Lower bounds from spin-reflection positivity for a 12-site piece of the square lattice in the attractive Hubbard model

The sites, with one orbital each, lie on a square grid:

 1   2   3
 4   5   6   7   8
 9  10      11  12

The 15 nearest-neighbour bonds are 1–2–3, 4–5–6–7–8, 9–10, 11–12, 1–4, 2–5, 3–6, 4–9, 5–10, 7–11 and 8–12. The Hamiltonian is H = −Σ tᵢⱼhᵢⱼ + U Σ nᵢ↑nᵢ↓, where hᵢⱼ = Σσ (c†ᵢσ cⱼσ + h.c.) hops along a bond. The hopping tᵢⱼ is 1.5 on 1–4, and 1 on the other bonds, with U = −4.

E(N) is the lowest energy of this finite lattice model with N electrons. We certify E(8) and its even neighbours.

Bounds are rounded outwards (lower ones down, upper ones up), unless marked ≈. Differences and percentages come from the printed numbers.

Every multiplet of 8 electrons has a state with four of each spin. Its amplitudes form a 495×495 matrix W, indexed by the up and down occupations a and b. H acts as L(W) = TW + WT + D∘W, where T is the one-body operator for four spinless fermions, ∘ multiplies entries and D(a, b) = −4a·b. So D is minus a Gram matrix.

Replacing a Hermitian W by |W| can't raise that term and changes no other, so some lowest state has W₀ ⪰ 0 (Lieb). If W ≻ 0 and L(W) ⪰ eW, then E(8) tr(W₀W) = tr(W₀L(W)) ≥ e tr(W₀W). This matrix form of Barta's bound needs only 495×495 factorizations for 245,025 amplitudes. The one-electron levels are ±2.866, ±2.148, ±1.443, ±1.094, ±0.378 and 0 (twice). W = 1 has L(W) = 2T − 16, so the lowest four give e ≈ 2×(−7.551) − 16 = −31.102. The best determinant found gives −21.68358 and a converged Lanczos vector −23.38841. Errors below are measured from the latter, as shares of the correlation energy between the two, 1.70483.

The matrix exp(−βT) is a number-projected BCS state, and multiplying its entries by exp(−gD), a Gutzwiller factor, keeps it positive. With tr W² = 1 and δ = 10⁻⁷ added to the diagonal, the largest e and the Rayleigh quotient bracket E(8) (a dash is below −100):

β | g = 0 | g = 0.05 | g = 0.1 | g = 0.2 | g = 0.3
0.3 | [−25.4, −21.8] | [−26.1, −21.3] | [−26.7, −20.7] | [−27.8, −19.5] | [−28.7, −18.5]
0.5 | [−46, −22.57] | [−24.6, −22.56] | [−25.1, −22.2] | [−26.4, −21.0] | [−27.5, −19.7]
0.7 | [–, −22.45] | [−36, −22.85] | [−24.11, −22.86] | [−25.5, −22.0] | [−26.7, −20.6]
1.5 | [–, −21.3] | [−64, −22.3] | [−35, −22.97] | [−25.9, −23.03] | [−25.8, −21.9]
3 | [–, −20.7] | [−79, −21.8] | [−47, −22.56] | [−35, −22.96] | [−33.0, −22.2]
10 | [–, −20.6] | [–, −21.7] | [–, −22.42] | [–, −22.86] | [–, −22.1]

The best lower bound here, at β = 0.7 and g = 0.1, errs by 42%, and the best upper bound, at β = 1.5 and g = 0.2, by 21%. Lanczos vectors grown from W = 1 needn't be positive, so δ is tuned for their lower bounds.

steps | least eigenvalue of W | δ | E(8) ≥ | error | E(8) ≤ | error
4 | −0.02 | 0.1 | −26.51 | 183% | −22.339 | 62%
8 | −0.01 | 0.1 | −25.36 | 116% | −23.199 | 11%
12 | −0.009 | 0.1 | −27.25 | 227% | −23.346 | 2.5%
16 | −0.004 | 0.03 | −26.84 | 202% | −23.3795 | 0.52%
24 | −9×10⁻⁴ | 0.01 | −27.37 | 234% | −23.38810 | 0.018%
32 | −8×10⁻⁶ | 10⁻⁴ | −23.66 | 16% | −23.38840 | 0.00059%

After 106 Lanczos steps, W's eigenvalues begin 0.701, 0.268, 0.252, 0.209 and 0.208, and one of the 495 is below 10⁻⁷. With δ = 10⁻⁹ it proves −23.38843 ≤ E(8) ≤ −23.38841, in 2.2 s. Other sectors go the same way.

N | size of W | free electrons | E(N) ≥ | E(N) ≤ | E(N) − E(N − 2)
2 | 12 | −5.732 | −6.9401 | −6.9400 | –
4 | 66 | −10.028 | −12.9629 | −12.9628 | [−6.0229, −6.0227]
6 | 220 | −12.914 | −18.3815 | −18.3814 | [−5.4187, −5.4185]
8 | 495 | −15.102 | −23.3885 | −23.3884 | [−5.0071, −5.0069]
10 | 792 | −15.858 | −27.8967 | −27.8965 | [−4.5083, −4.5080]
12 | 924 | −15.858 | −32.0382 | −32.0381 | [−4.1417, −4.1414]

So at N = 8 the next pair costs 0.4986 to 0.4991 more than the last, against 1.432 for free electrons.